A particle in a convex hexagon

The vertices are A(1, 0), B(2, 0), C(4, 1), D(3, 2), E(1, 2) and F(0, 1). Bound the lowest eigenvalue λ of the continuum −∇² with hard walls.

Bounds are rounded outwards (lower ones down, upper ones up), and mean energies are rounded up. Gaps and errors come from the printed bounds.

Each side has a linear function d that vanishes on it, and a point's distance from it is d/|∇d|.

side | function | length | value at (2, 1) | length/distance
AB | d₁ = y | 1 | 1 | 1
BC | d₂ = 2y + 2 − x | √5 | 2 | 5/2
CD | d₃ = 5 − x − y | √2 | 2 | 1
DE | d₄ = 2 − y | 2 | 1 | 2
EF | d₅ = x + 1 − y | √2 | 2 | 1
FA | d₆ = x + y − 1 | √2 | 2 | 1

The area is S = 5.5, the perimeter P = 9.4787, and the last column adds up to Q = 8.5000. As d₁ + d₄ = 2, the inradius is R ≤ 2/(1 + 1) ≤ 1.000. With j = 2.4048255… the first zero of J₀, the classical inequalities for convex regions give:

name | inequality | bound
Hersch | λ ≥ (π/2R)² | 2.467
Makai | λ ≥ (πP/4S)² | 1.832
Faber–Krahn | λ ≥ πj²/S | 3.303
Pólya–Szegő | λ ≤ j²Q/2S | 4.469
Pólya | λ ≤ (πP/2S)² | 7.329

Next, |∇ψ|² = (7/9)(∂yψ)² + (1/27)(3∂xψ − 2∂yψ)² + (2/27)(3∂xψ + ∂yψ)². The longest chords in these directions are 2×(0, 1) (between E and A), (5/7)×(3, −2) (between E and (22/7, 4/7)) and 1×(3, 1) (between F and D). On a chord t×v, the squared derivative along v costs at least π²/t², so λ ≥ π²(7/36 + 49/675 + 2/27) ≥ 3.366.

Barta's bound is the infimum of −∇²φ/φ for a positive φ. With φ = d₁^0.1 d₂^0.9 d₃^0.7 d₄^0.4 d₅^0.7 d₆^0.9 that ratio is

0.09/d₁² + 0.45/d₂² + 0.42/d₃² + 0.24/d₄² + 0.42/d₅² + 0.18/d₆² − 0.36/(d₁d₂) + 0.14/(d₁d₃) + 0.08/(d₁d₄) + 0.14/(d₁d₅) − 0.18/(d₁d₆) + 1.26/(d₂d₃) + 1.44/(d₂d₄) + 3.78/(d₂d₅) − 1.62/(d₂d₆) − 0.56/(d₃d₄) + 2.52/(d₃d₆) − 0.56/(d₄d₅) + 0.72/(d₄d₆).

Exact Bernstein coefficients on 19 triangles show it to be at least 2.55. At (1.6, 0.9), where d = (0.9, 2.2, 2.5, 1.1, 1.7, 1.5), it is 2.564. This bound is below Faber–Krahn's.

Crouzeix–Raviart elements prove λ₂ ≥ 7.38, so Temple's bound is mean − variance/(7.38 − mean). The trial states are d₁d₂d₃d₄d₅d₆ times a polynomial. The mean energy and variance below belong to the polynomial that is best for Temple, and Rayleigh's upper bound has its own.

degree | terms | mean | variance | Temple | Rayleigh | gap/Rayleigh | time
0 | 1 | 4.280 | 8.468 | 1.548 | 4.280 | 64% | 8 ms
1 | 3 | 4.222 | 7.954 | 1.703 | 4.170 | 59% | 9 ms
2 | 6 | 4.121 | 6.02 | 2.273 | 4.005 | 43% | 10 ms
4 | 15 | 4.179 | 4.83 | 2.670 | 3.950 | 32% | 20 ms
6 | 28 | 4.1644 | 3.861 | 2.963 | 3.934 | 25% | 30 ms
8 | 45 | 4.140 | 3.22 | 3.146 | 3.9295 | 20% | 50 ms

Lehmann–Goerisch with 631 quintic finite-element functions gives 3.925148 ≤ λ ≤ 3.925157. Measured from the latter, Temple's error at degree 8 is about 180 times Rayleigh's. At B, with 153.4°, ψ grows as r^1.17, but these polynomials as r².